10 repelling beads joined by 10 springs

Classical beads a to j move in three dimensions. Each of the springs ab, bc, bf, bj, cd, ce, ef, ei, fg, fh has the energy r²/2, and each of the 45 pairs of beads adds 1/r, r being their distance. Springs can cross. Enclose the lowest energy E₀.

Bounds are rounded outwards (lower ones down, upper ones up), the best c down, and energies in other dimensions up. Unless stated otherwise, gaps come from the printed bounds.

For any w > 0, 1/r ≥ m(w) − wr²/2 with m = (3/2)w^(1/3), and equality at w = 1/r³. Giving each pair a weight w leaves Σ m(w) plus a quadratic form in the positions, with the matrix Ω = L − L(w), where L is the springs' graph Laplacian and L(w) that of the weights. So Ω ⪰ 0 proves E₀ ≥ Σ m(w).

Equal weights. The degrees are 1, 4, 3, 1, 3, 4, 1, 1, 1, 1, and det(λ − L) = λ(λ − 1)²(λ³ − 7λ² + 13λ − 5)(λ⁴ − 11λ³ + 35λ² − 31λ + 8). Its lowest nonzero root, 0.4846, must cover the eigenvalue 10w of L(w), so w = 0.04846 and E₀ ≥ 24.60.

Paths. There are 10, 16, 15, 4 pairs at graph distances D = 1, 2, 3, 4. Try w = c/D³. By Cauchy–Schwarz a pair's r² is at most D times the sum of r² along a shortest path, so it loads each spring there by c/D², shared equally among such paths. The loads, divided by c, are
bf: 1 + 5/4 + 7/9 + 2/16 = 3.1528
bc ef: 1 + 4/4 + 5/9 + 2/16 = 2.6806
ce: 1 + 3/4 + 4/9 + 2/16 = 2.3194
ab bj fg fh: 1 + 3/4 + 4/9 + 1/16 = 2.2569
cd ei: 1 + 2/4 + 4/9 + 2/16 = 2.0694
Loads up to 1 keep Ω ⪰ 0, so c ≈ 0.3172. The unrounded c gives m ≈ 1.0230, 0.5115, 0.3410, 0.2557 and E₀ ≥ 24.55. Testing Ω directly allows c = 0.4662, for 27.91.

Free weights. E is convex in the Gram matrix of the beads, so its minimum in 9 dimensions is easy to find, and its unrounded distances give the best w, here rounded down.
pairs | D | r | w | m | r in 3D
ab bj fg fh | 1 | 1.341 | 0.414 | 1.1180 | 1.34
bc ef | 1 | 1.485 | 0.305 | 1.0097 | 1.48
bf | 1 | 1.633 | 0.229 | 0.9177 | 1.64
cd ei | 1 | 1.289 | 0.467 | 1.1638 | 1.29
ce | 1 | 1.378 | 0.382 | 1.0884 | 1.38
ac cj eg eh | 2 | 2.458 | 0.0673 | 0.6101 | 2.46
af bg bh fj | 2 | 2.646 | 0.0539 | 0.5666 | 2.66
aj gh | 2 | 1.799 | 0.171 | 0.8326 | 1.78
bd fi | 2 | 2.574 | 0.0586 | 0.5826 | 2.57
be cf | 2 | 2.111 | 0.106 | 0.7099 | 2.11
ci de | 2 | 2.406 | 0.0718 | 0.6234 | 2.41
ad dj gi hi | 3 | 3.233 | 0.0295 | 0.4635 | 3.23
ae cg ch ej | 3 | 3.229 | 0.0296 | 0.4640 | 3.23
ag ah gj hj | 3 | 3.430 | 0.0247 | 0.4368 | 3.21–3.67
bi df | 3 | 3.394 | 0.0255 | 0.4415 | 3.39
di | 3 | 2.996 | 0.0371 | 0.5003 | 2.99
ai dg dh ij | 4 | 4.472 | 0.0111 | 0.3346 | 4.48
Ω has the diagonal 0.174, 2.34, 1.474, 0.259, 1.474, 2.34, 0.174, 0.174, 0.259, 0.174, and exact elimination finds only the positive pivots 0.174, 0.369, 0.853, 0.05, 0.592, 0.131, 0.002, 0.002, 0.0008. So E₀ ≥ 29.207. Weights of 14 digits (0.02 s) give 29.2306, and with the best of 150 descents in 3D,
29.2306 ≤ E₀ ≤ 29.2389.

Relative to the upper bound, the gap is 16% with equal weights, 16% with paths, 4.5% with the best c and 0.028% with free weights. The relaxed optimum spans 4 dimensions (numerically), with Σx² = 16.9, 15.3, 1.62, 1.62 along its principal axes. The trial has Σx² = 17.1, 15.3, 3.18. Of the gap, from unrounded values, 0.3% is the quadratic form Ω, and the tangents lose 99.7%, led by the rows of ag (97.6%) and aj (1.6%). The best energies found in 1D (38.9762) and in 2D (29.4788) obey the same bound.